Magnetization curves of an Ising model on the spinel cation lattice, with J₁, J₂, J₃ and J₅′

The infinite spinel cation lattice has sites (1,1,−3), (3,−1,−1) of type A and (0,0,0), (2,2,0), (2,0,2), (0,2,2) of type B, repeated with periods (4,4,0), (4,0,4) and (0,4,4), with metric R² = x² + y² + z². Each site has a spin σ = ±1, and H = Σ J σᵢσⱼ, counting each pair once, with couplings labelled by symmetry class.

class | R² | example | pairs per site
1 | 8 | (0,0,0) to (2,2,0), B–B | 2
2 | 11 | (−3,1,1) to (0,0,0), A–B | 4
3 | 12 | (−1,3,−1) to (−3,1,1), A–A | 2/3
5′ | 27 | (3,3,3) to (0,0,0), A–B, Δz = ±3 | 4/3

Bound the least energy per site E₀ at each magnetization M from 0 to 1, for (J₁, J₂, J₃, J₅′) = (−6, 4, 2, 1), (4, 3, −1, 3), (4, 1, −3, 2) and (6, 4, −4, 1).

With spatial averages M = ⟨σ⟩ and C = ⟨σᵢσⱼ⟩, the energy per site is E = 2J₁C₁ + 4J₂C₂ + (2/3)J₃C₃ + (4/3)J₅′C₅′. An inequality that holds in every state of a small cluster can be averaged over all the cluster's symmetry images. That makes it a linear constraint on these moments in any configuration, periodic or not. Below, a, b, c, … are the values on a cluster's sites, in order, and brackets give the classes of their pairs. Coexisting domains of two structures attain the chord between their points (M, E). Kanamori's method proves a chord to be E₀ by writing E minus the chord as a sum of nonnegative terms. Overall M = (M_A + 2M_B)/3.

For (−6, 4, 2, 1), E = −12C₁ + 16C₂ + (4/3)C₃ + (4/3)C₅′. A search of periodic cells suggests these structures, with moments (M_A, M_B, C₁, C₂, C₃, C₅′):
I: σ = +1 on type A and σ = −1 on type B; (1, −1, 1, −1, 1, −1); M = −1/3, E = −28
II: σ = −1 on type A and σ = +1 on type B; (−1, 1, 1, −1, 1, −1); M = 1/3, E = −28
III: σ = −1 only where x ≡ 3 mod 4 (6-site cell); (0, 1, 1, 0, −1, 0); M = 2/3, E = −40/3
IV: σ = +1 everywhere; (1, 1, 1, 1, 1, 1); M = 1, E = 20/3

On the triangle a (−1,3,−1), b (0,0,0), c (−3,1,1) [types ABA; ab, bc in class 2; ac in 3], ⟨(a+b+c)²⟩ = 3 + 4C₂ + 2C₃ ≥ 1, as the sum is odd, so L₁ = 1 + 2C₂ + C₃ ≥ 0.
Chord I–II is exact, as E + 28 = (4/3)L₁ + 12(1 − C₁) + (40/3)(1 + C₂) + (4/3)(1 + C₅′) ≥ 0.
On (0,0,0), (3,3,3) [types BA; in class 5′], L₂ = ⟨(1−a)(1−b)⟩ = 1 − M_A − M_B + C₅′ ≥ 0.
On (0,0,0), (−3,1,1) [types BA; in class 2], L₃ = ⟨(1−a)(1−b)⟩ = 1 − M_A − M_B + C₂ ≥ 0.
Chord II–III is exact, as E − (44M − 128/3) = (4/3)L₁ + (4/3)L₂ + (40/3)L₃ + (44/3)(1 − M_B) + 12(1 − C₁) ≥ 0.
On (−1,3,−1), (−3,1,1) [types AA; in class 3], L₄ = ⟨(1−a)(1−b)⟩ = 1 − 2M_A + C₃ ≥ 0.
Chord III–IV is exact, as E − (60M − 160/3) = (4/3)L₂ + 16L₃ + (4/3)L₄ + (68/3)(1 − M_B) + 12(1 − C₁) ≥ 0.

So in a field, with energy E − hM, M = 1/3 for 0 < h < 44, M = 2/3 for 44 < h < 60 and M = 1 for h > 60. A linear program at fixed M also bounds E₀, starting from the range that the one-site moments leave each term alone (Fréchet's inequalities). At the M of II and III these already give E₀ ≥ −28 and −40/3, which they attain. The L add nothing there.

For (4, 3, −1, 3), E = 8C₁ + 12C₂ − (2/3)C₃ + 4C₅′. The candidates are:
I: M = −1/3, E = −26/3
II: M = 1/3, E = −26/3
IV: M = 1, E = 70/3

On the triangle a (0,0,0), b (2,2,0), c (−1,−1,3) [types BBA; ab in 1; ac in 2; bc in 5′], (a+b+c)² ≥ 1 gives L₅ = 1 + C₁ + C₂ + C₅′ ≥ 0.
On (0,0,0), (−3,1,1), (0,2,2) [types BAB; ac in 1; ab, bc in 2], (a+b+c)² ≥ 1 gives L₆ = 1 + C₁ + 2C₂ ≥ 0.
Chord I–II is exact, as E + 26/3 = 4L₅ + 4L₆ + (2/3)(1 − C₃) ≥ 0.
On (0,0,0), (2,2,0) [types BB; in class 1], L₇ = ⟨(1−a)(1−b)⟩ = 1 − 2M_B + C₁ ≥ 0.
Chord II–IV is exact, as E − (48M − 74/3) = 4L₂ + 12L₃ + 8L₇ + (2/3)(1 − C₃) ≥ 0.
So M = 1/3 for 0 < h < 48 and M = 1 for h > 48.

For (4, 1, −3, 2), E = 8C₁ + 4C₂ − 2C₃ + (8/3)C₅′. The candidates are:
V: σ = −1 only where x + y + z ≡ 0, 1, 7 mod 8 (6-site cell); (−1, 1/2, 0, −1/2, 1, −1/2); M = 0, E = −16/3
VI: σ = −1 only where x ≡ 2 mod 4 (6-site cell); (1, 0, −1/3, 0, 1, 0); M = 1/3, E = −14/3
VII: σ = −1 only where x − y − z ≡ 4 mod 8 (6-site cell); (1, 1/2, 0, 1/2, 1, 1/2); M = 2/3, E = 4/3
IV: M = 1, E = 38/3

On a (3,−1,−1), b (0,0,0), c (3,3,3), d (5,1,1) [types ABAA; ab in 2; cd, da in 3; bc in 5′], one of a = b, b ≠ c, c = d, d = a must fail. Their failure rates obey (1 − C₂)/2 + (1 + C₅′)/2 + 2(1 − C₃)/2 ≥ 1, or L₈ = 2 − C₂ − 2C₃ + C₅′ ≥ 0.
On a (3,−1,−1), b (0,0,0), c (2,2,0), d (2,0,2), e (0,2,2) [types ABBBB; bc, bd, be, cd, ce, de in 1; ab, ac, ad in 2; ae in 5′], ⟨(2a+b+c+d+e−1)²⟩ = 9 − 4M_A − 8M_B + 12C₁ + 12C₂ + 4C₅′ ≥ 1, so L₉ = 2 − M_A − 2M_B + 3C₁ + 3C₂ + C₅′ ≥ 0.
On the sites of L₉, ⟨(a+b+c+d+e)²⟩ = 5 + 12C₁ + 6C₂ + 2C₅′ ≥ 1, so L₁₀ = 2 + 6C₁ + 3C₂ + C₅′ ≥ 0.
Chord V–VI is exact, as E − (2M − 16/3) = L₈ + (2/3)L₉ + L₁₀ ≥ 0.
On the sites of L₉, ⟨(a+b+c+d+e−2)²⟩ = 9 − 4M_A − 16M_B + 12C₁ + 6C₂ + 2C₅′ ≥ 1, so L₁₁ = 4 − 2M_A − 8M_B + 6C₁ + 3C₂ + C₅′ ≥ 0.
Chord VI–VII is exact, as E − (18M − 32/3) = (4/3)L₂ + (4/3)L₁₁ + 2(1 − M_A) + 2(1 − C₃) ≥ 0.
Chord VII–IV is exact, as E − (34M − 64/3) = (8/3)L₂ + 4L₃ + 8L₇ + (14/3)(1 − M_A) + 2(1 − C₃) ≥ 0.
So M = 0 for 0 < h < 2, M = 1/3 for 2 < h < 18, M = 2/3 for 18 < h < 34 and M = 1 for h > 34.

For (6, 4, −4, 1), E = 12C₁ + 16C₂ − (8/3)C₃ + (4/3)C₅′. The candidates are:
V: M = 0, E = −34/3
II: M = 1/3, E = −8
VII: M = 2/3, E = 6
IV: M = 1, E = 80/3

On a (5,1,1), b (3,3,3), c (0,0,0), d (3,−1,−1) [types AABA; cd in 2; ab, da in 3; bc in 5′], one of a = b, b = c, c ≠ d, d = a must fail. Their failure rates obey 2(1 − C₃)/2 + (1 − C₅′)/2 + (1 + C₂)/2 ≥ 1, or L₁₂ = 2 + C₂ − 2C₃ − C₅′ ≥ 0.
On a (3,−1,−1), b (−1,3,−1), c (0,0,0), d (2,2,0), e (2,0,2), f (0,2,2) [types AABBBB], add these lines, whose means follow the arrows:
  −2(a + b) → −4M_A
  −2(c + d + e + f) → −8M_B
  2(cd + ce + cf + de + df + ef) → 12C₁
  3(ae + bf) + 2(ac + ad + bc + bd) → 14C₂
  af + be → 2C₅′
Over 2⁶ states the least sum is −8, so L₁₃ = 4 − 2M_A − 4M_B + 6C₁ + 7C₂ + C₅′ ≥ 0.
Chord V–II is exact, as E − (10M − 34/3) = 2L₆ + 2L₉ + (4/3)L₁₂ + (2/3)L₁₃ ≥ 0.
Chord II–VII is exact, as E − (42M − 22) = (32/3)L₃ + 2L₇ + (5/3)L₁₁ + (1/3)L₁₂ + 2(1 − C₃) ≥ 0.
Chord VII–IV is exact, as E − (62M − 106/3) = (4/3)L₂ + 16L₃ + 12L₇ + (10/3)(1 − M_A) + (8/3)(1 − C₃) ≥ 0.
So M = 0 for 0 < h < 10, M = 1/3 for 10 < h < 42, M = 2/3 for 42 < h < 62 and M = 1 for h > 62. At M = 0 the linear program's bound, with Fréchet's inequalities always kept, drops from −34/3 to −35/3 without L₆. No other single L matters there.

The searches whose results were kept took 0.2 s, with candidate clusters and inequalities already listed.